The curvature of the energy in N for hard-core bosons on a triangle with three tails

The bonds ⟨ij⟩ are 1–2, 1–3, 1–4, 2–3, 2–5, 3–6. N bosons, at most one to a site, have H = Σ [V nᵢnⱼ − t(bᵢ†bⱼ + bⱼ†bᵢ)]. With E(N) the lowest eigenvalue, is G = E(N + 1) + E(N − 1) − 2E(N) positive?
  (a) N = 2; t = 1; V = −1
  (b) N = 2; t = 1; V = 6

Bounds are rounded outwards (lower ones down, upper ones up). Percentages come from the rounded numbers as printed.

(a) Take N = 1. No off-diagonal element is positive, so by Perron–Frobenius some ground state is nonnegative and has every symmetry. Up to the site permutations (1 2 3)(4 5 6) and (1 2)(4 5), the amplitudes (with their weights) are ψ₁ on 100000 (3), ψ₂ on 000100 (3). The weight w counts the configurations that share an amplitude. H is symmetric for the squared norm Σ wψ², and ⟨H⟩ = Σ wψ(Hψ)/Σ wψ². On the amplitudes, H acts as
  (Hψ)₁ = −2ψ₁ − ψ₂
  (Hψ)₂ = −ψ₁
For any positive ψ, the lowest level is a weighted average of the entry-by-entry ratios Hψ/ψ, as the overlap of ψ with that nonnegative ground state shows. So the least ratio is a lower bound (Barta), while ⟨H⟩ is an upper bound. ψ = (12, 5) gives Hψ = (−29, −12), with ratios of about −2.42, −2.4. The least gives E(1) ≥ −29/12 ≥ −2.4167, and ⟨H⟩ = (−1044 − 180)/(432 + 75) = −408/169 ≤ −2.4142.

Take N = 2. The amplitudes (with their weights) are ψ₁ on 110000 (3), ψ₂ on 100100 (3), ψ₃ on 100010 (6), ψ₄ on 000110 (3). Now
  (Hψ)₁ = −3ψ₁ − 2ψ₃
  (Hψ)₂ = −ψ₂ − 2ψ₃
  (Hψ)₃ = −ψ₁ − ψ₂ − ψ₃ − ψ₄
  (Hψ)₄ = −2ψ₃
ψ = (34, 12, 18, 9) gives Hψ = (−138, −48, −73, −36), with ratios of about −4.06, −4, −4.06, −4. The least gives E(2) ≥ −69/17 ≥ −4.0589, and ⟨H⟩ = (−14076 − 1728 − 7884 − 972)/(3468 + 432 + 1944 + 243) = −8220/2029 ≤ −4.0512.

Take N = 3. The amplitudes (with their weights) are ψ₁ on 111000 (1), ψ₂ on 110100 (6), ψ₃ on 110001 (3), ψ₄ on 100110 (6), ψ₅ on 100011 (3), ψ₆ on 000111 (1). Now
  (Hψ)₁ = −3ψ₁ − 3ψ₃
  (Hψ)₂ = −3ψ₂ − ψ₃ − ψ₄
  (Hψ)₃ = −ψ₁ − 2ψ₂ − ψ₃ − 2ψ₅
  (Hψ)₄ = −ψ₂ − 2ψ₄ − ψ₅
  (Hψ)₅ = −2ψ₃ − 2ψ₄ − ψ₆
  (Hψ)₆ = −3ψ₅
ψ = (40, 19, 28, 12, 18, 11) gives Hψ = (−204, −97, −142, −61, −91, −54), with ratios of about −5.1, −5.11, −5.07, −5.08, −5.06, −4.91. The least gives E(3) ≥ −97/19 ≥ −5.1053, and ⟨H⟩ = (−8160 − 11058 − 11928 − 4392 − 4914 − 594)/(1600 + 2166 + 2352 + 864 + 972 + 121) ≤ −5.0830.

Hence G ≥ −5.1053 − 2.4167 − 2·(−4.0512) = 0.5804 and G ≤ −5.083 − 2.4142 − 2·(−4.0589) = 0.6206, a range of 6.6% of the uncertified numerical value 0.605. So G > 0, and at any chemical potential μ strictly between −1.6345 and −1.0541, E − μN is lower at N = 2 than at 1 or 3.

(b) Take N = 1. Up to the site permutations (1 2 3)(4 5 6) and (1 2)(4 5), the amplitudes (with their weights) are ψ₁ on 100000 (3), ψ₂ on 000100 (3). Now
  (Hψ)₁ = −2ψ₁ − ψ₂
  (Hψ)₂ = −ψ₁
ψ = (12, 5) gives Hψ = (−29, −12), with ratios of about −2.42, −2.4. The least gives E(1) ≥ −29/12 ≥ −2.4167, and ⟨H⟩ = (−1044 − 180)/(432 + 75) = −408/169 ≤ −2.4142.

Take N = 2. The amplitudes (with their weights) are ψ₁ on 110000 (3), ψ₂ on 100100 (3), ψ₃ on 100010 (6), ψ₄ on 000110 (3). Now
  (Hψ)₁ = 4ψ₁ − 2ψ₃
  (Hψ)₂ = 6ψ₂ − 2ψ₃
  (Hψ)₃ = −ψ₁ − ψ₂ − ψ₃ − ψ₄
  (Hψ)₄ = −2ψ₃
ψ = (8, 6, 25, 21) gives Hψ = (−18, −14, −60, −50), with ratios of about −2.25, −2.33, −2.4, −2.38. The least gives E(2) ≥ −12/5 = −2.4, and ⟨H⟩ = (−432 − 252 − 9000 − 3150)/(192 + 108 + 3750 + 1323) = −1426/597 ≤ −2.3886.

Take N = 3. The amplitudes (with their weights) are ψ₁ on 111000 (1), ψ₂ on 110100 (6), ψ₃ on 110001 (3), ψ₄ on 100110 (6), ψ₅ on 100011 (3), ψ₆ on 000111 (1). Now
  (Hψ)₁ = 18ψ₁ − 3ψ₃
  (Hψ)₂ = 11ψ₂ − ψ₃ − ψ₄
  (Hψ)₃ = −ψ₁ − 2ψ₂ + 6ψ₃ − 2ψ₅
  (Hψ)₄ = −ψ₂ + 5ψ₄ − ψ₅
  (Hψ)₅ = −2ψ₃ − 2ψ₄ − ψ₆
  (Hψ)₆ = −3ψ₅
ψ = (1, 1, 5, 3, 19, 26) gives Hψ = (3, 3, −11, −5, −42, −57), with ratios of about 3, 3, −2.2, −1.67, −2.21, −2.19. The least gives E(3) ≥ −42/19 ≥ −2.2106, and ⟨H⟩ = (3 + 18 − 165 − 90 − 2394 − 1482)/(1 + 6 + 75 + 54 + 1083 + 676) = −822/379 ≤ −2.1688.

Hence G ≥ −2.2106 − 2.4167 − 2·(−2.3886) = 0.1499 and G ≤ −2.1688 − 2.4142 − 2·(−2.4) = 0.217, a range of 36% of the numerical value 0.185. So G > 0, and at any chemical potential μ strictly between 0.0281 and 0.178, E − μN is lower at N = 2 than at 1 or 3.